Completing the square for a well with exponential walls

(a) A particle on the line has H = −d²/dx² + V with V = e^(−2x) + 9e^x (ħ²/2m = 1). E₀ is its lowest energy. Bound E₀ from below by factorizing H, and from above by a trial state.
(b) As in (a), with V = 2e^(−2x) + 9e^x.
(c) As in (a), with V = 9e^(−2x) + 9e^x.

Bounds are rounded outwards (lower ones down, upper ones up). Gaps, and the percentages by which bounds miss, come from the rounded numbers as printed.

(a) Put y = e^(−x) > 0, so that y′ = −y and V = y² + 9/y.

For real W(x), integrating ‖ψ′ + Wψ‖² by parts gives H = A†A + U, with A = d/dx + W and U = V + W′ − W². As A†A ≥ 0, E₀ ≥ inf U, and a number lies under U if the difference can be written with no negative term.

With W = ay, U = (1 − a²)y² − ay + 9/y, and inf U is largest near a = −0.303. For W = −y/2,
  W′ = y/2 and W² = y²/4
  U = 3y²/4 + y/2 + 9/y
  y(U − 33/4) = 3y³/4 + y²/2 − 33y/4 + 9 = (y − 5/3)²(3y/4 + 11/4) + (1/4)(y − 7/3)² ≥ 0
so E₀ ≥ 33/4 = 8.25.

With W = by + a, U = (1 − b²)y² − (2ab + b)y − a² + 9/y, and inf U is largest near a = 1.50 and b = −1.00. For W = 3/2 − y,
  W′ = y and W² = y² − 3y + 9/4
  U = 4y − 9/4 + 9/y
  y(U − 39/4) = 4y² − 12y + 9 = 4(y − 3/2)² ≥ 0
so E₀ ≥ 39/4 = 9.75.

Upper bound. The mean energy of any trial state is at least E₀. Take ψ = φ = y^(10/3) e^(−2y), so that ψ′/φ = 2y − 10/3. Averaging over the normalized φ², ⟨yⁿ⁺¹⟩/⟨yⁿ⟩ = (3n + 20)/12, so ⟨1/y⟩ = 12/17, ⟨y⟩ = 5/3 and ⟨y²⟩ = 115/36. Then
  kinetic = ⟨4y² − 40y/3 + 100/9⟩ = 115/9 − 200/9 + 100/9 = 5/3
  potential = ⟨y² + 9/y⟩ = 115/36 + 108/17 = 5843/612
and E₀ ≤ 5/3 + 5843/612 = 6863/612 < 11.22.

So 9.75 ≤ E₀ ≤ 11.22, a gap of 49% of the zero-point energy (2.97). Numerically (uncertified) E₀ ≈ 11.144. On the same scale the lower bounds 8.25 and 9.75 miss it by 97% and 47%, and the upper by 2.6%. In the numerical state, and for the last W, ⟨A†A⟩ makes up 26% of E₀ − 39/4 and ⟨U − 39/4⟩ the other 74%.

(b) Put y = e^(−x) > 0, so that y′ = −y and V = 2y² + 9/y.

With W = ay, U = (2 − a²)y² − ay + 9/y, and inf U is largest near a = −0.381. For W = −y/2,
  W′ = y/2 and W² = y²/4
  U = 7y²/4 + y/2 + 9/y
  y(U − 21/2) = 7y³/4 + y²/2 − 21y/2 + 9 = (y − 4/3)²(7y/4 + 239/48) + (3/16)(y − 8/9)² ≥ 0
so E₀ ≥ 21/2 = 10.5.

With W = by + a, U = (2 − b²)y² − (2ab + b)y − a² + 9/y, and inf U is largest near a = 1.70 and b = −1.41. For W = 5/3 − 4y/3,
  W′ = 4y/3 and W² = 16y²/9 − 40y/9 + 25/9
  U = 2y²/9 + 52y/9 − 25/9 + 9/y
  y(U − 95/8) = 2y³/9 + 52y²/9 − 1055y/72 + 9 = (y − 1)²(2y/9 + 63/32) + (1225/288)(y − 9/7)² ≥ 0
so E₀ ≥ 95/8 > 11.87.

Upper bound. Take ψ = φ = y⁴ e^(−3y), so that ψ′/φ = 3y − 4. Averaging over the normalized φ², ⟨yⁿ⁺¹⟩/⟨yⁿ⟩ = (n + 8)/6, so ⟨1/y⟩ = 6/7, ⟨y⟩ = 4/3 and ⟨y²⟩ = 2. Then
  kinetic = ⟨9y² − 24y + 16⟩ = 18 − 32 + 16 = 2
  potential = ⟨2y² + 9/y⟩ = 4 + 54/7 = 82/7
and E₀ ≤ 2 + 82/7 = 96/7 < 13.72.

So 11.87 ≤ E₀ ≤ 13.72, a gap of 56% of the zero-point energy (3.32). Numerically (uncertified) E₀ ≈ 13.620. On the same scale the lower bounds 10.50 and 11.87 miss it by 94% and 53%, and the upper by 3.0%. In the numerical state, and for the last W, ⟨A†A⟩ makes up 25% of E₀ − 95/8 and ⟨U − 95/8⟩ the other 75%.

(c) Put y = e^(−x) > 0, so that y′ = −y and V = 9y² + 9/y.

With W = ay, U = (9 − a²)y² − ay + 9/y, and inf U is largest near a = −0.630. For W = −y,
  W′ = y and W² = y²
  U = 8y² + y + 9/y
  y(U − 17) = 8y³ + y² − 17y + 9 = 8y(y − 3/4)² + 13(y − 43/52)² + 23/208 ≥ 0
so E₀ ≥ 17.

With W = by + a, U = (9 − b²)y² − (2ab + b)y − a² + 9/y, and inf U is largest near a = 2.23 and b = −3.00. For W = 2 − 3y,
  W′ = 3y and W² = 9y² − 12y + 4
  U = 15y − 4 + 9/y
  y(U − 96/5) = 15y² − 116y/5 + 9 = 15(y − 58/75)² + 11/375 ≥ 0
so E₀ ≥ 96/5 = 19.2.

Upper bound. Take ψ = φ = y⁴ e^(−5y), so that ψ′/φ = 5y − 4. Averaging over the normalized φ², ⟨yⁿ⁺¹⟩/⟨yⁿ⟩ = (n + 8)/10, so ⟨1/y⟩ = 10/7, ⟨y⟩ = 4/5 and ⟨y²⟩ = 18/25. Then
  kinetic = ⟨25y² − 40y + 16⟩ = 18 − 32 + 16 = 2
  potential = ⟨9y² + 9/y⟩ = 162/25 + 90/7 = 3384/175
and E₀ ≤ 2 + 3384/175 = 3734/175 < 21.34.

So 19.20 ≤ E₀ ≤ 21.34, a gap of 51% of the zero-point energy (4.23). Numerically (uncertified) E₀ ≈ 21.242. On the same scale the lower bounds 17.00 and 19.20 miss it by 100% and 48%, and the upper by 2.3%. In the numerical state, and for the last W, ⟨A†A⟩ makes up 30% of E₀ − 96/5 and ⟨U − 96/5⟩ the other 70%.